Closed-form bounds for a C₁₄H₁₄ hydrocarbon with one hexagon in the Hubbard model

The molecule is C₁₄H₁₄, with the SMILES C=CC(=C)C(=C)C1=CC=CC(=C)C1=C. Its 14 carbons, numbered in that order, have one π orbital each, and the 14 bonds are 1–2–3–4, 5–6, 7–8–9–10–11–12, 13–14, 3–5, 5–7, 7–13 and 11–13. The Hamiltonian is H = −t Σ hᵢⱼ + U Σ nᵢ↑nᵢ↓, where hᵢⱼ = Σσ (c†ᵢσ cⱼσ + h.c.) hops along a bond. Here t = 1 and U = 3, so energies are in units of t.

We bracket E₀, the lowest energy of this finite lattice model with 14 π electrons, from the bond graph and its spectrum. Working figures are rounded, while bounds come from interval arithmetic.

Bounds are rounded outwards (lower ones down, upper ones up), and working figures to the nearest. Gaps and percentages come from the printed bounds, and a percentage after “at least” is rounded down.

The graph is bipartite, with the seven atoms 1, 3, 6, 7, 9, 11 and 14 on one sublattice and seven on the other, so by Lieb's theorem the ground state has spin 0. Its adjacency matrix A has no zero eigenvalues, and the eigenvalues are ±x, where y = x² solves y⁷ − 14y⁶ + 72y⁵ − 172y⁴ + 200y³ − 106y² + 21y − 1 = 0. So x = 2.3538, 1.9457, 1.3750, 1.2801, 0.8897, 0.5335 and 0.2614. Dropping the repulsion gives E₀ ≥ −2Σx ≥ −17.279.

Langer and Mattis's bound splits H − 10.5 by spin, into two copies of Tσ + 0.75Σsᵢ(nᵢσ − ½), where Tσ is one spin's hopping and sᵢ = 2nᵢ,−σ − 1 = ±1 is conserved. With s the diagonal matrix of those signs, each is at least −½tr√(A² + 0.5625 − 0.75(As + sA)). Changing sign on one sublattice reverses only the last term, so by concavity it can be dropped:
E₀ ≥ 10.5 − tr√(A² + 0.5625) ≈ 10.5 − 2(2.4704 + 2.0852 + 1.5662 + 1.4836 + 1.1636 + 0.9204 + 0.7942) = −10.4672, and the certified bound is E₀ ≥ −10.468.

Counting closed walks avoids the eigenvalues. From tr A² = 28, Jensen's inequality gives E₀ ≥ 10.5 − 14√(2 + 0.5625) ≥ −11.911. The graph has 14 bonds, 19 two-bond paths, 24 three-bond paths, five three-armed stars and one 6-cycle, so tr A⁴ = 2×14 + 4×19 = 104 and tr A⁶ = 2×14 + 12×19 + 6×24 + 12×5 + 12×1 = 472. The Gauss rule with these moments of y = x² has nodes at the roots of 14y² − 77y + 50, 0.7522 and 4.7478, with weights 9.6279 and 4.3721. It can only overestimate √(y + 0.5625), whose fourth derivative is negative, so E₀ ≥ −10.615, which recovers 90% of the 1.443 that Jensen lost.

For upper bounds, let the two spins fill the negative levels of −A with opposite staggered potentials ±Δ. At Δ = 1, with ω = √(x² + Δ²), each eigenvalue ±x contributes −x²/ω to the hopping energy and Δ/ω to the total staggered moment.

x | eigenvalues | ω | x²/ω | Δ/ω
2.3538 | 2 | 2.5574 | 2.1664 | 0.3910
1.9457 | 2 | 2.1876 | 1.7305 | 0.4571
1.3750 | 2 | 1.7002 | 1.1120 | 0.5882
1.2801 | 2 | 1.6244 | 1.0088 | 0.6156
0.8897 | 2 | 1.3385 | 0.5914 | 0.7471
0.5335 | 2 | 1.1334 | 0.2511 | 0.8823
0.2614 | 2 | 1.0336 | 0.0661 | 0.9675

The hopping energy is −13.8526, and the moment per atom is m = 0.66411. Each atom's double occupancy is (1 − mᵢ²)/4, and uneven moments only lower the total, so this spin-density wave's repulsion is at most 10.5(1 − m²) ≈ 5.8691, and E₀ ≤ −7.983. A self-consistent unrestricted determinant reaches −8.106, with |n↑ − n↓| = 0.81 (12, 14), 0.80 (4, 6), 0.77 (1), 0.62 (2, 10), 0.60 (8), 0.58 (9), 0.53 (3, 5), 0.52 (7), 0.51 (13) and 0.50 (11) on the atoms in brackets.

The free determinant Φ can also be mixed with Σ(nᵢ↑ − ½)(nᵢ↓ − ½)Φ. Φ's bond orders pᵢⱼ = (sign A)ᵢⱼ are 0.906 (1–2), 0.413 (2–3), 0.827 (3–4), 0.375 (3–5), 0.820 (5–6), 0.407 (5–7), 0.705 (7–8), 0.433 (7–13), 0.561 (8–9), 0.758 (9–10), 0.480 (10–11), 0.772 (11–12), 0.388 (11–13) and 0.794 (13–14). Before rounding, they have Σp⁴ = 3.375 over all pairs and Σp³ = 4.225 over bonds. By Wick's theorem the new state has norm² v = (14 + 2×3.375)/16 = 1.297, and lies (17.278 + 2×4.225)/(4v) = 4.959 above Φ. This two-state mixture has about −6.778 + 2.4795 − √(2.4795² + 9v), and gives E₀ ≤ −8.519.

A product of singlets puts the six-electron ground state on the hexagon {7, 8, 9, 10, 11, 13} (at most −4.4333) and the two-electron one on 1–2, 3–4 and 5–6 (1.5 − √6.25 = −1.0000 each), and leaves one electron on each of atoms 12 and 14. The other five bonds average to zero, so E₀ ≤ −7.433.

With the two-state mixture, −10.468 ≤ E₀ ≤ −8.519, a gap of 23% of that state's binding energy from separate atoms. A matrix-product state of bond dimension 200 reaches −9.498, so at least 50% of that gap is on the upper side. Redoing the closed-form constructions at other U, with Δ retuned (to 0, the free determinant, for U ≤ 1), gives:

U | E₀ ≥ | ≤ spin-density wave | ≤ two-state mixture | ≤ product of singlets | gap to the best of these
0.5 | −15.670 | −15.528 | −15.592 | −12.571 | 0.50%
1 | −14.312 | −13.778 | −14.027 | −11.285 | 2.0%
2 | −12.138 | −10.414 | −11.165 | −9.117 | 8.7%
4 | −9.151 | −6.365 | −5.984 | −6.153 | 44%
8 | −5.914 | −3.410 | 3.760 | −3.464 | 71%
16 | −3.322 | −1.738 | 22.813 | −1.798 | 85%